Barta and Temple with polynomials for a quadratic-plus-quartic potential in a disc

(a) A particle in the unit disc, with ψ = 0 on the boundary, has H = −∇² + V with V = 20r² + 8r⁴ (ħ²/2m = 1). E₀ is its lowest energy with angular momentum ℓ = 1. Enclose E₀.
(b) As in (a), with V = 20r² + 12r⁴.
(c) As in (a), with V = 20r² + 30r⁴.

Bounds are rounded outwards (lower ones down, upper ones up), the second level without V is rounded down, and energy variances are rounded up. Gaps and percentages come from the rounded numbers as printed.

(a) Writing ψ = re^(iθ)f(r) makes f a radial function in 4 dimensions, with ∇²f = f″ + 3f′/r and weight r³.

If f > 0 inside, Barta's inequality gives E₀ ≥ inf U, where U = Hf/f.

For f = (1 − r²)(1 − r²/2) = 1 − 3r²/2 + r⁴/2, Hf = 12 + 8r² − 22r⁴ − 2r⁶ + 4r⁸, and
  (2 − r²)(U − 12) = 52r² − 4r⁴ − 8r⁶ = r²(1 − r²)(12 + 8r²) + 40r² ≥ 0
so E₀ ≥ 12.

For f = (1 − r²)(1 − 3r²/2 + r⁴) = 1 − 5r²/2 + 5r⁴/2 − r⁶, Hf = 20 − 40r² + 6r⁴ + 30r⁶ − 8r¹⁰, and
  (1 − r)(1 + r)(2 − 3r² + 2r⁴)(U − 59/3) = 2/3 + 55r²/3 − 259r⁴/3 + 298r⁶/3 − 16r¹⁰ = r²(r² − 1/2)²[(1 − r²)(32 + 16r²) + 166/3] + 5(r² − 7/20)² + 13/240 ≥ 0
so E₀ ≥ 59/3 > 19.666.

Without V the second level of this sector is j² > 49, with j the second zero of the Bessel function of order 1. As
  V = 20r² + 8r⁴ ≥ 0
H's second level is E₁ ≥ 49 = ρ. If E₁ ≥ ρ, then (H − E₀)(H − ρ) ≥ 0, so a state of mean energy η < ρ and variance σ² gives Temple's bounds η − σ²/(ρ − η) ≤ E₀ ≤ η.

For f = 1 − 9r²/4 + 7r⁴/4 − r⁶/2, (H − 22)f = −4 + 55r²/2 − 103r⁴/2 + 28r⁶ + 4r⁸ − 4r¹⁰. Averaging over the normalized measure, ⟨rⁿ⟩ = 4/(n + 4). Then
  ‖f‖² = ⟨1 − 9r²/2 + 137r⁴/16 − 71r⁶/8 + 85r⁸/16 − 7r¹⁰/4 + r¹²/4⟩ = 1 − 3 + 137/32 − 71/20 + 85/48 − 1/2 + 1/16 = 31/480
  (f, (H − 22)f) = ⟨−4 + 73r²/2 − 963r⁴/8 + 194r⁶ − 1303r⁸/8 + 247r¹⁰/4 + 2r¹² − 9r¹⁴ + 2r¹⁶⟩ = −4 + 73/3 − 963/16 + 388/5 − 1303/24 + 247/14 + 1/2 − 2 + 2/5 = −1/336
  ‖(H − 22)f‖² = ⟨16 − 220r² + 4673r⁴/4 − 6113r⁶/2 + 16641r⁸/4 − 2632r¹⁰ + 152r¹² + 636r¹⁴ − 208r¹⁶ − 32r¹⁸ + 16r²⁰⟩ = 16 − 440/3 + 4673/8 − 6113/5 + 5547/4 − 752 + 38 + 424/3 − 208/5 − 64/11 + 8/3 = 251/1320
so η = 22 + (−1/336)/(31/480) = 4764/217 and σ² = (251/1320)/(31/480) − (10/217)² < 2.95. Thus E₀ ≥ 4764/217 − 2.95/(49 − 4764/217) > 21.844.

So 21.844 ≤ E₀ ≤ 21.954, a gap of 0.72% of the kinetic energy (15.3). Numerically (uncertified) E₀ ≈ 21.9011. On the same scale the lower bounds 12.000, 19.666 and 21.844 miss it by 65%, 15% and 0.37%, and the upper by 0.35%.

(b) For f = (1 − r²)(1 − r²/2) = 1 − 3r²/2 + r⁴/2, Hf = 12 + 8r² − 18r⁴ − 8r⁶ + 6r⁸, and
  (2 − r²)(U − 12) = 52r² + 4r⁴ − 12r⁶ = r²(1 − r²)(8 + 12r²) + 44r² ≥ 0
so E₀ ≥ 12.

For f = (1 − r²)(1 − 31r²/20 + 9r⁴/10) = 1 − 51r²/20 + 49r⁴/20 − 9r⁶/10, Hf = 102/5 − 194r²/5 + 21r⁴/5 + 92r⁶/5 + 57r⁸/5 − 54r¹⁰/5, and
  (1 − r)(1 + r)(20 − 31r² + 18r⁴)(U − 81/4) = 3 + 1027r²/4 − 3633r⁴/4 + 1465r⁶/2 + 228r⁸ − 216r¹⁰ = (r² − 7/12)²[r²(1 − r²)(240 + 216r²) + 538r² + 91/12] + 725/1728 + 31r²/36 ≥ 0
so E₀ ≥ 81/4 = 20.25.

As
  V = 20r² + 12r⁴ ≥ 0
H's second level is E₁ ≥ 49 = ρ.

For f = 1 − 9r²/4 + 7r⁴/4 − r⁶/2, (H − 22)f = −4 + 55r²/2 − 95r⁴/2 + 19r⁶ + 11r⁸ − 6r¹⁰. Averaging over the normalized measure, ⟨rⁿ⟩ = 4/(n + 4). Then
  ‖f‖² = ⟨1 − 9r²/2 + 137r⁴/16 − 71r⁶/8 + 85r⁸/16 − 7r¹⁰/4 + r¹²/4⟩ = 1 − 3 + 137/32 − 71/20 + 85/48 − 1/2 + 1/16 = 31/480
  (f, (H − 22)f) = ⟨−4 + 73r²/2 − 931r⁴/8 + 176r⁶ − 1029r⁸/8 + 105r¹⁰/4 + 93r¹²/4 − 16r¹⁴ + 3r¹⁶⟩ = −4 + 73/3 − 931/16 + 352/5 − 343/8 + 15/2 + 93/16 − 32/9 + 3/5 = 1/36
  ‖(H − 22)f‖² = ⟨16 − 220r² + 4545r⁴/4 − 5529r⁶/2 + 12853r⁸/4 − 1152r¹⁰ − 1014r¹² + 988r¹⁴ − 107r¹⁶ − 132r¹⁸ + 36r²⁰⟩ = 16 − 440/3 + 4545/8 − 5529/5 + 12853/12 − 2304/7 − 507/2 + 1976/9 − 107/5 − 24 + 6 = 641/2520
so η = 22 + (1/36)/(31/480) = 2086/93 and σ² = (641/2520)/(31/480) − (40/93)² < 3.76. Thus E₀ ≥ 2086/93 − 3.76/(49 − 2086/93) > 22.288.

So 22.288 ≤ E₀ ≤ 22.431, a gap of 0.93% of the kinetic energy (15.4). Numerically (uncertified) E₀ ≈ 22.3451. On the same scale the lower bounds 12.000, 20.250 and 22.288 miss it by 67%, 14% and 0.37%, and the upper by 0.56%.

(c) For f = (1 − r²)(1 − 7r²/4 + 9r⁴/8) = 1 − 11r²/4 + 23r⁴/8 − 9r⁶/8, Hf = 22 − 49r² + 29r⁴ − 25r⁶ + 255r⁸/4 − 135r¹⁰/4, and
  (1 − r)(1 + r)(8 − 14r² + 9r⁴)(U − 22) = 92r² − 274r⁴ − 2r⁶ + 510r⁸ − 270r¹⁰ = r²(r² − 1/2)²[(1 − r²)(30 + 270r²) + 1406/11] + (3249/22)r²(r² − 34/57)² ≥ 0
so E₀ ≥ 22.

As
  V = 20r² + 30r⁴ ≥ 0
H's second level is E₁ ≥ 49 = ρ.

For f = 1 − 8r²/3 + 5r⁴/2 − 5r⁶/6, (H − 24)f = −8/3 + 24r² − 130r⁴/3 − 10r⁶ + 175r⁸/3 − 25r¹⁰. Averaging over the normalized measure, ⟨rⁿ⟩ = 4/(n + 4). Then
  ‖f‖² = ⟨1 − 16r²/3 + 109r⁴/9 − 15r⁶ + 385r⁸/36 − 25r¹⁰/6 + 25r¹²/36⟩ = 1 − 32/9 + 109/18 − 6 + 385/108 − 25/21 + 25/144 = 145/3024
  (f, (H − 24)f) = ⟨−8/3 + 280r²/9 − 114r⁴ + 1510r⁶/9 − 130r⁸/3 − 1525r¹⁰/9 + 1325r¹²/6 − 1000r¹⁴/9 + 125r¹⁶/6⟩ = −8/3 + 560/27 − 57 + 604/9 − 130/9 − 3050/63 + 1325/24 − 2000/81 + 25/6 = 53/4536
  ‖(H − 24)f‖² = ⟨64/9 − 128r² + 7264r⁴/9 − 6080r⁶/3 + 3260r⁸/3 + 3800r¹⁰ − 55400r¹²/9 + 1000r¹⁴ + 35125r¹⁶/9 − 8750r¹⁸/3 + 625r²⁰⟩ = 64/9 − 256/3 + 3632/9 − 2432/3 + 3260/9 + 7600/7 − 13850/9 + 2000/9 + 7025/9 − 17500/33 + 625/6 = 493/1386
so η = 24 + (53/4536)/(145/3024) = 10546/435 and σ² = (493/1386)/(145/3024) − (106/435)² < 7.36. Thus E₀ ≥ 10546/435 − 7.36/(49 − 10546/435) > 23.946.

So 23.946 ≤ E₀ ≤ 24.244, a gap of 1.9% of the kinetic energy (16.0). Numerically (uncertified) E₀ ≈ 24.1999. On the same scale the lower bounds 22.000 and 23.946 miss it by 14% and 1.6%, and the upper by 0.28%.